Li²⁺ in a spherical cavity with a screening cloud: hypervirial bounds

In atomic units, H = −½∇² − 3/r + 1.125 − (3/128)r² acts in the 3D continuum region r < 4, with ψ = 0 at r = 4. The terms after the first two are the potential of a uniform cloud of charge −3 that fills the ball. Use moments of the density to locate E, the lowest level with ℓ = 2, and its force on the wall at r = R = 4, meaning −∂E/∂R at fixed potential. Levels are counted within that sector.

Bounds, including intermediate ones, are rounded outwards (lower ones down, upper ones up). Gaps come from the printed numbers.

With r = 4x and e = 32E, u = r × (radial function) obeys −u″ + Qu = eu, where Q = 6/x² − 24/x + 36 − 12x². Let ∫u² dx = 1 and w = u′(1)². For g(0) = 0, the commutator with g∂ + ∂g gives ⟨Dg⟩ = g(1)w, where Dg = ½g‴ + 2(e − Q)g′ − Q′g. So
  g = x: w = 2e + 24⟨1/x⟩ − 72 + 48⟨x²⟩
  g = x²: w = 4e⟨x⟩ − 12⟨1/x⟩ + 72 − 144⟨x⟩ + 72⟨x³⟩
  g = x³: w = 6e⟨x²⟩ − 21 + 120⟨x⟩ − 216⟨x²⟩ + 96⟨x⁴⟩
  g = x⁴: w = 8e⟨x³⟩ − 24⟨x⟩ + 168⟨x²⟩ − 288⟨x³⟩ + 120⟨x⁵⟩
  g = x⁵: w = 10e⟨x⁴⟩ − 18⟨x²⟩ + 216⟨x³⟩ − 360⟨x⁴⟩ + 144⟨x⁶⟩
  g = x⁶: w = 12e⟨x⁵⟩ + 264⟨x⁴⟩ − 432⟨x⁵⟩ + 168⟨x⁷⟩
  g = x⁷: w = 14e⟨x⁶⟩ + 33⟨x⁴⟩ + 312⟨x⁵⟩ − 504⟨x⁶⟩ + 192⟨x⁸⟩
  g = x⁸: w = 16e⟨x⁷⟩ + 84⟨x⁵⟩ + 360⟨x⁶⟩ − 576⟨x⁷⟩ + 216⟨x⁹⟩
If Dg > 0 inside and g(1) ≤ 0, the two sides have opposite signs, so no level has that e. Dg is linear in e, so checking two energies excludes all between. The windows below are placed knowing the levels, from local-energy bounds.

The terms 1.125 − (3/128)r² are at least 0.75. Removing the wall at r = 4 lowers every level, to the Coulomb level n = 2 + 1 = 3, so E ≥ −3²/(2·3²) + 0.75 = 0.2500. The search therefore starts at e = 8.

g = x − 2x² + x³ has g(1) = 0 and
  x·Dg = e(2x − 8x² + 6x³) + 48 − 237x + 408x² − 168x³ − 144x⁴ + 96x⁵.
At e = 8 that is 48 − 221x + 344x² − 120x³ − 144x⁴ + 96x⁵, which stays above 2.1 on 0 < x < 1, coming closest near x = 0.60.
At e = 12 that is 48 − 213x + 312x² − 96x³ − 144x⁴ + 96x⁵, which stays above 0.4 on 0 < x < 1, coming closest near x = 0.69.
This excludes 8 ≤ e ≤ 12.

g = x + x² − 6x³ + 4x⁴ has g(1) = 0 and
  x·Dg = e(2x + 4x² − 36x³ + 32x⁴) + 12 + 126x − 960x² + 2016x³ − 1080x⁴ − 576x⁵ + 480x⁶.
At e = 12 that is 12 + 150x − 912x² + 1584x³ − 696x⁴ − 576x⁵ + 480x⁶, which stays above 2.7 on 0 < x < 1, coming closest near x = 0.54.
At e = 15 that is 12 + 156x − 900x² + 1476x³ − 600x⁴ − 576x⁵ + 480x⁶, which stays above 0.25 on 0 < x < 1, coming closest near x = 0.59.
This excludes 12 ≤ e ≤ 15.

g = x + 2x² − 9x³ + 12x⁵ − 6x⁶ has g(1) = 0 and
  x·Dg = e(2x + 8x² − 54x³ + 120x⁵ − 72x⁶) + 261x − 1368x² + 1776x³ + 2736x⁴ − 6768x⁵ + 2592x⁶ + 1728x⁷ − 1008x⁸.
At e = 15 that is 291x − 1248x² + 966x³ + 2736x⁴ − 4968x⁵ + 1512x⁶ + 1728x⁷ − 1008x⁸, which stays above 5.9x on 0 < x < 1, coming closest near x = 0.54.
At e = 17 that is 295x − 1232x² + 858x³ + 2736x⁴ − 4728x⁵ + 1368x⁶ + 1728x⁷ − 1008x⁸, which stays above 0.83x on 0 < x < 1, coming closest near x = 0.55.
This excludes 15 ≤ e ≤ 17.

g = x + x² − 14x³ − 162x⁴ + 833x⁵ − 1405x⁶ + 1016x⁷ − 270x⁸ has g(1) = 0 and
  x·Dg = e(2x + 4x² − 84x³ − 1296x⁴ + 8330x⁵ − 16860x⁶ + 14224x⁷ − 4320x⁸) + 12 + 294x + 2064x² − 39138x³ + 226656x⁴ − 638616x⁵ + 881832x⁶ − 489312x⁷ − 80520x⁸ + 195072x⁹ − 58320x¹⁰.
At e = 35 that is 12 + 364x + 2204x² − 42078x³ + 181296x⁴ − 347066x⁵ + 291732x⁶ + 8528x⁷ − 231720x⁸ + 195072x⁹ − 58320x¹⁰, which stays above 0.41 on 0 < x < 1, coming closest near x = 0.74.
At e = 38 that is 12 + 370x + 2216x² − 42330x³ + 177408x⁴ − 322076x⁵ + 241152x⁶ + 51200x⁷ − 244680x⁸ + 195072x⁹ − 58320x¹⁰, which stays above 1.7 on 0 < x < 1, coming closest near x = 0.76.
This excludes 35 ≤ e ≤ 38.

Local-energy bounds show that the lowest level is the only one between e = 17 and 35, with the next Δ ≈ 40.5 higher. For each degree of g, linear programs extend chains of excluded windows inwards from those two values until the steps become small, each aimed part of the way to the known level and checked exactly. On what is left, any g with g(1) = 1 puts w between the extremes of Dg.
degree | new windows | e ≥ | e ≤ | gap/Δ | w ≥ | w ≤ | seconds
4 | 0 | 17 | 35 | 0.44 | 21 | 65 | 0.07
6 | 3 | 18 | 35 | 0.42 | 24 | 65 | 0.1
8 | 11 | 22.4 | 25.4 | 0.074 | 35.1 | 42.2 | 0.3
10 | 15 | 22.67 | 22.80 | 0.0032 | 35.72 | 36.03 | 0.5
12 | 12 | 22.717 | 22.749 | 7.9e-4 | 35.831 | 35.908 | 0.6
14 | 15 | 22.7413 | 22.7427 | 3.5e-5 | 35.8896 | 35.8929 | 0.9
The best of these give 0.710665 ≤ E ≤ 0.710710, and the force w/(2R³) = w/128 lies between 0.280387 and 0.280414.

The eigenfunction has e ≈ 22.74, ⟨1/x⟩ ≈ 1.872, ⟨x⟩ ≈ 0.5832 and ⟨x²⟩ ≈ 0.3642 (uncertified), so the first relation reads w ≈ 45.48 + 44.93 − 72.00 + 17.48 ≈ 35.9.